Bounds from concavity in the extended Hubbard model on a chain with four-rings and six sites per cell at n = 1

Spin-½ electrons move on an infinite one-dimensional lattice with sites A, B, C, D, E and F in each cell. Each cell's bonds, with the far end's cell offset in brackets, are of three types:
  α: A–B, A–C, D–F, E–F
  β: B–D, B–E, C–D, C–E
  γ: F–A(1)
Each site has three bonds.

  H = Σ_bonds [−t T_ij + V q_i q_j] + Σ_sites (U/2) q_i²,

with T_ij = Σ_σ (c†_iσ c_jσ + h.c.) and q_i = n_i − 1. Here t = 1, V = 3 and U = 12. There is n = 1 electron per site, and e is the ground-state energy per site. What do energy bounds at other values of V prove about w = ⟨∂H/∂V⟩ per site, in any ground state at V = 3?

Bounds on e and w are rounded outwards (lower ones down, upper ones up). Gaps come from the printed numbers.

Here w = (2/3)⟨q_i q_j on α bonds⟩ + (2/3)⟨q_i q_j on β bonds⟩ + (1/6)⟨q_i q_j on γ bonds⟩, averaged over equivalent terms. The ground state at V = 3 is a trial state at any other V, so e(V) ≤ e(3) + (V − 3)w. A lower bound at a larger V therefore limits w from below, and one at a smaller V from above.

Lower bounds come from Anderson's argument. In a symmetry-averaged state equivalent terms have equal means, so one cell of H has the same mean as any cluster operator h with the same total coefficient for each type of term. That mean is at least the lowest level of h over all particle numbers. The equivalent sites are A ~ F and B ~ C ~ D ~ E. The coefficients are optimized on the sites B0 D0 F0 A1, and then on F0 A1 B1 C1 D1 E1 F1 A2, in 2 s a point. Sites are named by position, so B1 is site B of cell 1. Upper bounds are from matrix-product states of bond dimension up to 56. The gap between the two is given relative to the energy that the upper bound gains over uncorrelated sites, filled at random so as to minimize just the on-site terms. These have energy 0.

At V = 3, with sites numbered from 1 as listed, the coefficients on four sites round to
  h = −4 T_23 − 4 T_12 − T_34 + 12.43 q_3² − 0.43 q_4² + 3.65 q_1² + 20.35 q_2² + 12 q_2 q_3 + 12 q_1 q_2 + 3 q_3 q_4.
With 0, 1, 2, … electrons the lowest levels are about 63.00, 17.24, −1.13, −5.685, −5.688, −5.685, −1.13, 17.24, 63.00. The proved minimum gives e ≥ −5.6883/6 ≥ −0.9481.

At V = 6, the coefficients on four sites round to
  h = −4 T_23 − 4 T_12 − T_34 + 5.98 q_3² + 6.02 q_4² + 19.61 q_1² + 4.39 q_2² + 24 q_2 q_3 + 24 q_1 q_2 + 6 q_3 q_4.
The levels are about 90.00, 35.31, −8.35, −20.230, −20.235, −20.230, −8.35, 35.31, 90.00. The proved minimum gives e ≥ −20.2348/6 ≥ −3.3725.

The table's other lower bounds, including all those on 8 sites, come from separate certificates that are not shown. Unless stated otherwise, what follows uses the better lower bound in each row.
V | lower bound, 4 sites | lower bound, 8 sites | upper bound | gap
0 | −0.5991 | −0.3045 | – | –
0.75 | −0.6596 | −0.3215 | – | –
1.5 | −0.7332 | −0.3403 | −0.3324 | 2.4%
2.25 | −0.8255 | −0.3614 | – | –
3 | −0.9481 | −0.3853 | −0.3752 | 2.7%
4.5 | −1.5687 | −1.0254 | – | –
6 | −3.3725 | −3.1643 | −3.1641 | 0.0063%
9 | −7.6837 | −7.5906 | – | –
12 | −12.1225 | −12.0624 | – | –

The chords from V = 3 are:
  to 0: w ≤ (−0.3752 + 0.3045)/3 ≤ −0.023
  to 0.75: w ≤ (−0.3752 + 0.3215)/2.25 ≤ −0.023
  to 1.5: w ≤ (−0.3752 + 0.3403)/1.5 ≤ −0.023
  to 2.25: w ≤ (−0.3752 + 0.3614)/0.75 ≤ −0.018
  to 4.5: w ≥ (−1.0254 + 0.3752)/1.5 ≥ −0.434
  to 6: w ≥ (−3.1643 + 0.3752)/3 ≥ −0.930
  to 9: w ≥ (−7.5906 + 0.3752)/6 ≥ −1.203
  to 12: w ≥ (−12.0624 + 0.3752)/9 ≥ −1.299
So −0.434 ≤ w ≤ −0.023, from V = 4.5 and 0.75. The trial state has −0.032 (uncertified). With four sites the range is −0.796 to 0.075. The short chord to 2.25 is not the best, and over so small a step the gap 0.0101 amounts to 0.013 in w.

At V = 1.5 the best chords go to 3 and 0: w ≥ (−0.3853 + 0.3324)/1.5 ≥ −0.036 and w ≤ (−0.3324 + 0.3045)/1.5 ≤ −0.018, against −0.025 in the trial state.
At V = 6 the best chords go to 9 and 4.5: w ≥ (−7.5906 + 3.1641)/3 ≥ −1.476 and w ≤ (−3.1641 + 1.0254)/1.5 ≤ −1.425, against −1.456 in the trial state.
Thus w falls by at least 1.389 from V = 1.5 to 6. Concavity also fills in the table: e(3.75) is at least the average of −0.3853 and −1.0254, so at least −0.7054, and at most −0.3752 + 0.75 × (−0.023) ≤ −0.3924.